Inner projections for two particles on a 4-sphere, with van der Waals repulsion

Two spin-½ fermions on the surface of a 4-sphere in ℝ⁵ have H = −½(∇₁² + ∇₂²) + V, with V = 20/r⁶ along the chord r, for unit radius. E is the second level of symmetry ¹P°, whose states are functions of r times z₁ + z₂.

Bounds are rounded outwards (lower ones down, upper ones up). Gaps come from the printed numbers.

Write the state as f(r) times the free state with orbital momenta 0 and 1. On f, H = 2 + K + V, and means ⟨…⟩ have the weight r³(4 − r²)² on [0, 2]. Here Krᵏ = ¼k(k + 8) rᵏ − k(k + 2) rᵏ⁻², so Kr = −3/r + (9/4)r, Kr² = −8 + 5r², Kr³ = −15r + (33/4)r³ and Kr⁴ = −24r² + 12r⁴. Its levels are 0, 5, 12, 21, 32, … ⟨Krᵏ⟩ = 0 and ⟨r⟩ = 128/105 give ⟨r⁻¹⟩ = 32/35, ⟨r²⟩ = 8/5, ⟨r³⟩ = 512/231, ⟨r⁴⟩ = 16/5, ⟨r⁵⟩ = 2048/429, ⟨r⁶⟩ = 256/35, ⟨r⁷⟩ = 8192/715, ⟨r⁸⟩ = 128/7, ⟨r⁹⟩ = 32768/1105, ⟨r¹⁰⟩ = 1024/21, ⟨r¹¹⟩ = 131072/1615, ⟨r¹²⟩ = 2048/15, ⟨r¹³⟩ = 524288/2261 and ⟨r¹⁴⟩ = 65536/165.

Schwarz's inequality gives V ≥ |g⟩⟨g|/⟨g²/V⟩ for any g. Choosing g = (K − ε)f makes this weaker repulsion solvable: it lifts as many of K's levels above ε as the quadratic form G = ⟨fg⟩ + ⟨g²/V⟩ has negative directions. Try f = 1 − (5/8)r², with Kf = 5 − (25/8)r² and 1/V = r⁶/20:
⟨f²⟩ = ⟨1 − (5/4)r² + (25/64)r⁴⟩ = 1 − 2 + 5/4 = 1/4
⟨r⁶f²⟩ = ⟨r⁶ − (5/4)r⁸ + (25/64)r¹⁰⟩ = 256/35 − 160/7 + 400/21 = 368/105.
So G = (92/525)(ε − 5)² − (1/4)(ε − 5), negative from 5.000 to 6.427. Hence E − 2 ≥ 6.426.

At ε = 13.319, two of three levels must be lifted:
f = 1 − 0.51213r − 0.90871r² + 0.636r³ − 0.073872r⁴
g ≈ 1.53639/r − 6.04932 − 3.87123r + 9.33249r² − 3.22388r³ + 0.0974372r⁴ (used unrounded)
⟨fg⟩ ≈ −0.2579
⟨g²/V⟩ ≈ 0.1439;
f = 0.011182 + 0.10992r − 0.68997r² + r³ − 0.38321r⁴
g ≈ −0.32976/r + 5.37083 − 16.2167r + 14.9369r² − 5.069r³ + 0.505454r⁴ (used unrounded)
⟨fg⟩ ≈ −0.02399106
⟨g²/V⟩ ≈ 0.02398873.
G ≈ [[−0.1140, 1.19×10⁻⁷], [1.19×10⁻⁷, −0.00000233]] is negative definite, so E − 2 ≥ 13.319. Bazley's projection on 2, 3, 4, 8 and 16 of K's eigenfunctions gives 12.000, 12.283, 12.970, 13.3721 and 13.3804165.

Building f from the first n of 1, r, r², …, with Rayleigh–Ritz in r², r³, r⁴, …, encloses E − 2. Gaps are relative to V's shift of this level, about 8.38.
n | lower | upper | gap | time
3 | 11.99 | 16.30 | 51% | 20 ms
4 | 11.99 | 13.51 | 18% | 20 ms
6 | 13.364 | 13.408 | 0.53% | 30 ms
8 | 13.3773 | 13.3868 | 0.11% | 40 ms
12 | 13.38028 | 13.38053 | 0.0030% | 70 ms
16 | 13.380418 | 13.380433 | 0.00018% | 0.12 s
24 | 13.380423782 | 13.380423819 | 4.4×10⁻⁷% | 0.26 s
So 15.380423782 ≤ E ≤ 15.380423819.